Ising model on the bcc lattice, with J₁, J₂, J₄, J₅, J₆ and h

The infinite bcc lattice consists of the integer points (x, y, z) with all three coordinates even or all odd, with metric R² = x² + y² + z². Each site has a spin σ = ±1, and H = Σ J σᵢσⱼ − Σ h σᵢ, counting each pair once, with couplings labelled by symmetry class.

class | R² | example | pairs per site
1 | 3 | (0,0,0) to (1,1,1) | 4
2 | 4 | (0,0,0) to (2,0,0) | 3
4 | 11 | (0,0,0) to (3,1,1) | 12
5 | 12 | (0,0,0) to (2,2,2) | 4
6 | 16 | (0,0,0) to (4,0,0) | 3

Bound the ground-state energy per site, E₀, for (J₁, J₂, J₄, J₅, J₆, h) = (5, 2, 1, −1, −1, 71) and (5, −2, −1, 1, 1, 5).

With spatial averages M = ⟨σ⟩ and C = ⟨σᵢσⱼ⟩, the energy per site is E = 4J₁C₁ + 3J₂C₂ + 12J₄C₄ + 4J₅C₅ + 3J₆C₆ − hM. An inequality that holds in every state of a small cluster can be averaged over all the cluster's symmetry images. That makes it a linear constraint on these moments in any configuration, periodic or not. Below, a, b, c, … are the values on a cluster's sites, in order, and brackets give the classes of their pairs. Each step adds a constraint that the last optimum violates, and minimizes E again. The steps were picked from a wider search, with the final certificate known.

For (5, 2, 1, −1, −1, 71), E = −71M + 20C₁ + 6C₂ + 12C₄ − 4C₅ − 3C₆. Term by term, E ≥ −116 at the moments (M, C₁, C₂, C₄, C₅, C₆) = (1, −1, −1, −1, 1, 1).
On the pair a (0,0,0), b (1,1,1) [in class 1], L₁ = ⟨(1−a)(1−b)⟩ = 1 − 2M + C₁ ≥ 0. It was −2 at the last optimum; now linear programming gives E ≥ −76 at (1, 1, −1, −1, 1, 1).
On (0,0,0), (3,1,1) [in class 4], L₂ = ⟨(1−a)(1−b)⟩ = 1 − 2M + C₄ ≥ 0. It was −2; now E ≥ −52 at (1, 1, −1, 1, 1, 1).
On (0,0,0), (2,0,0) [in class 2], L₃ = ⟨(1−a)(1−b)⟩ = 1 − 2M + C₂ ≥ 0. It was −2; now E ≥ −45 at (0, −1, −1, −1, 1, 1).
On the triangle a (0,0,0), b (2,0,0), c (1,1,1) [ac, bc in class 1; ab in 2], ⟨(a+b+c)²⟩ = 3 + 4C₁ + 2C₂ ≥ 1, as the sum is odd, so L₄ = 1 + 2C₁ + C₂ ≥ 0. It was −2; now E ≥ −130/3 at (1/3, −1/3, −1/3, −1/3, 1, 1).
On the tetrahedron a (0,0,0), b (2,0,0), c (1,−1,1), d (1,1,1) [ac, ad, bc, bd in 1; ab, cd in 2], ⟨(a+b+c+d−1)²⟩ = 5 − 8M + 8C₁ + 4C₂ ≥ 1, so L₅ = 1 − 2M + 2C₁ + C₂ ≥ 0. It was −2/3; now E ≥ −85/2 at (1/2, 0, 0, 0, 1, 1).
On a (0,0,0), b (2,0,0), c (0,2,0), d (1,1,1), e (0,0,2), f (2,2,2) [ad, bd, cd, de, df in 1; ab, ac, ae in 2; bc, be, bf, ce, cf, ef in a further class 3, with R² = 8; af in 5], ⟨(2a+b+c+d+e−f−2)²⟩ = 13 − 20M + 8C₁ + 12C₂ − 4C₅ ≥ 1, so L₆ = 3 − 5M + 2C₁ + 3C₂ − C₅ ≥ 0. It was −1/2; now E ≥ −42 at (3/5, 1/5, 1/5, 1/5, 1, 1).
On a (0,0,0), b (2,0,0), c (0,2,0), d (−1,1,1), e (1,1,1), f (0,0,2), g (2,2,2) [ad, ae, be, cd, ce, df, ef, eg in 1; ab, ac, af, de in 2; bc, bf, bg, cf, cg, fg in 3; bd, dg in 4; ag in 5], ⟨(2a+b+c+d+e+f−g−3)²⟩ = 19 − 36M + 16C₁ + 14C₂ − 4C₅ ≥ 1, so L₇ = 9 − 18M + 8C₁ + 7C₂ − 2C₅ ≥ 0. It was −4/5; now E ≥ −125/3 at (2/3, 1/3, 1/3, 1/3, 1, 1).
On a (1,1,−1), b (0,0,0), c (2,0,0), d (0,2,0), e (1,−1,1), f (−1,1,1), g (0,0,2), k (2,2,2) [ab, ac, ad, be, bf, ce, df, eg, fg in 1; bc, bd, bg in 2; ae, af, cd, cg, ck, dg, dk, ef, gk in 3; ag, ak, cf, de, ek, fk in 4; bk in 5], ⟨(a+3b+c+d+e+f+g−2k−4)²⟩ = 35 − 56M + 30C₁ + 18C₂ − 6C₄ − 12C₅ ≥ 1, so L₈ = 17 − 28M + 15C₁ + 9C₂ − 3C₄ − 6C₅ ≥ 0. It was −2/3; now E ≥ −290/7 at (5/7, 3/7, 3/7, 3/7, 1, 1).
On a (−1,1,−1), b (1,1,−1), c (0,0,0), d (2,0,0), e (0,2,0), f (2,2,0), g (−1,1,1), k (1,1,1), l (0,0,2), add these lines, whose means follow the arrows:
  −5(a + b + c + d + e + f + g + k) → −40M
  2bf + ac + ae + bc + bd + be + cg + ck + dk + eg + ek + fk + gl → 14C₁
  2(cl + df + ef) + ab + ag + bk + cd + ce + gk → 12C₂
  ad + af + dg − bl → 2C₄
  −4fl → −4C₅
  ak + bg + de − (cf + dl + el) → 0, in class 3
Over 2⁹ states the least sum is −20, so L₉ = 10 − 20M + 7C₁ + 6C₂ + C₄ − 2C₅ ≥ 0. It was −2/7; now E ≥ −165/4 at (3/4, 1/2, 1/2, 1/2, 1, 1).
The certificate is E + 165/4 = (125/8)L₁ + (91/8)L₂ + (9/4)L₃ + (5/8)L₉ + (11/4)(1 − C₅) + 3(1 − C₆), in which no term is negative. From above, a search of periodic cells suggests σ = −1 only at (0,0,0), with periods (2,2,2), (2,−2,2), (−2,2,2) (8-site cell). Per cell 8 of 32, 6 of 24, 24 of 96, 0 of 32 and 0 of 24 pairs are antiparallel, which matches the optimum, so E₀ = −165/4.
Relative to the ordering energy (a uniformly random configuration’s energy minus this one’s), 165/4, the gap went 181%, 84%, 26%, 9.1%, 5.1%, 3.0%, 1.8%, 1.0%, 0.43%, 0, and dropping one constraint reopens it to 20% (L₁), 55% (L₂), 1.8% (L₃) or 0.43% (L₉). As C₄ = 1/2 − (7/4)L₁ + (3/4)L₂ − (3/2)L₃ + (1/4)L₉ − (1/2)(1 − C₅), any configuration within ε of E₀ has 1/2 − (2/3)ε ≤ C₄ ≤ 1/2 + (2/5)ε.

For (5, −2, −1, 1, 1, 5), E = −5M + 20C₁ − 6C₂ − 12C₄ + 4C₅ + 3C₆. With L₁ to L₉, E ≥ −45 at (0, −1, 1, 1, −1, −1).
On (−2,0,0), (0,0,0), (1,1,1) [bc in 1; ab in 2; ac in 4], (b+c−a)² ≥ 1 gives L₁₀ = 1 + C₁ − C₂ − C₄ ≥ 0. It was −2; now E ≥ −71/3 at (0, −1/3, −1/3, 1, −1, −1).
On a (1,1,−1), b (−2,0,0), c (0,0,0), d (1,−1,1), e (0,2,2) [ac, cd in 1; bc in 2; ad, ce in 3; ab, ae, bd, de in 4; be in 5], ⟨(a−b+c+d−e)²⟩ = 5 + 4C₁ − 2C₂ − 8C₄ + 2C₅ ≥ 1, so L₁₁ = 2 + 2C₁ − C₂ − 4C₄ + C₅ ≥ 0. It was −10/3; now E ≥ −22 at (0, −3/4, 1/2, −1/4, −1, −1).
On (−2,0,0), (0,0,0), (2,0,0) [ab, bc in 2; ac in 6], (a−b+c)² ≥ 1 gives L₁₂ = 1 − 2C₂ + C₆ ≥ 0. It was −1; now E ≥ −19 at (0, −3/4, 1/2, −1/4, −1, 0).
On a (1,−1,−1), b (1,1,−1), c (−2,0,0), d (0,0,0), e (2,0,0), f (4,0,0), g (0,2,0), k (1,−1,1), l (1,1,1), add:
  f − (a + b + d + k + l) − 2e → −6M
  3(ae + ek) + 2(ad + bd + be + dk + dl + el) + bg + gl → 20C₁
  3de + 2(ak + bl) + ab + kl − cd − 2ef → 6C₂
  −(af + ag + bc + bf + cl + fk + fl + gk) → −8C₄
  −df → −C₆
  al + bk − (cg + eg) → 0, in class 3
Over 2⁹ states the least sum is −9, so L₁₃ = 9 − 6M + 20C₁ + 6C₂ − 8C₄ − C₆ ≥ 0. It was −1; now E ≥ −164/9 at (1/9, −2/3, 5/9, −2/9, −1, 1/9).
On a (−1,1,−1), b (1,1,−1), c (0,0,0), d (2,0,0), e (0,2,0), f (2,2,0), g (1,−1,1), k (−1,1,1), l (1,1,1), m (0,0,2), add:
  −(b + c + d + e + g + k + l + m) → −8M
  3(ac + ck + dl + fl) + 2(cg + lm) + ae + bc + bd + be + bf + dg + ek + el + gm + km − 2cl → 24C₁
  bl + ce − (ab + cm + ef + gl) − 2(cd + kl) → −6C₂
  −2(ad + af + am + dk + fg + fk) → −12C₄
  ag + fm → 2C₅
  bk + de + dm + gk − 2(al + cf) → 0, in class 3
Over 2¹⁰ states the least sum is −16, so L₁₄ = 8 − 4M + 12C₁ − 3C₂ − 6C₄ + C₅ ≥ 0. It was −16/9; now E ≥ −35/2 at (−1/14, −17/28, 3/14, −3/28, −1, −4/7).
On a (0,0,−2), b (2,0,−2), c (1,−1,−1), d (1,1,−1), e (0,−2,0), f (2,−2,0), g (0,0,0), k (2,0,0), l (0,2,0), m (2,2,0), o (1,−1,1), p (1,1,1), r (0,0,2), s (2,0,2), add:
  −(a + b + e + f + l + m + r + s) − 2(c + d + g + k + o + p) → −20M
  4(cg + ck + dg + dk + go + gp + ko + kp) + 2(ac + ad + bc + bd + ce + cf + dl + dm + eo + fo + lp + mp + or + os + pr + ps) → 64C₁
  6gk + ab + cd + co + dp + ef + lm + op + rs − 2(ag + bk + eg + fk + gl + gr + km + ks) → −2C₂
  −(ao + ap + bo + bp + cl + cm + cr + cs + de + df + dr + ds + ep + fp + lo + mo) → −16C₄
  2(af + am + be + bl + es + fr + ls + mr) → 16C₅
  2(ar + bs + el + fm) → 8C₆
Over 2¹⁴ states the least sum is −38, so L₁₅ = 19 − 10M + 32C₁ − C₂ − 8C₄ + 8C₅ + 4C₆ ≥ 0. It was −131/14; now E ≥ −15 at (0, −1/2, 1/3, 1/6, 0, −1/3).
The certificate is E + 15 = (43/40)L₁₀ + (23/16)L₁₁ + (81/40)L₁₂ + (9/40)L₁₃ + (13/80)L₁₄ + (3/10)L₁₅. Take σ = −1 only where 3x − z ≡ 0, 2 mod 8 (4-site cell). Per cell 12 of 16, 4 of 12, 20 of 48, 8 of 16 and 8 of 12 pairs are antiparallel, which matches the optimum, so E₀ = −15.
Relative to the ordering energy, 15, the gap went 200%, 58%, 47%, 27%, 21%, 17%, 0, and dropping one constraint reopens it to 1.1% (L₁₀), 23% (L₁₁), 8.2% (L₁₂), 4.2% (L₁₃), 0.49% (L₁₄) or 17% (L₁₅). The simpler choice of σ = −1 only where z ≡ 0 mod 3 (3-site cell, C11b order) has moments (1/3, −1/3, 5/9, 1/9, −1/3, 5/9), so the certificate's nonzero terms are L₁₂ = 4/9, L₁₃ = 20/9 and L₁₅ = 28/9, and it lies (81/40)·(4/9) + (9/40)·(20/9) + (3/10)·(28/9) = 7/3 above the lower bound.

The searches whose results were kept took 3 s.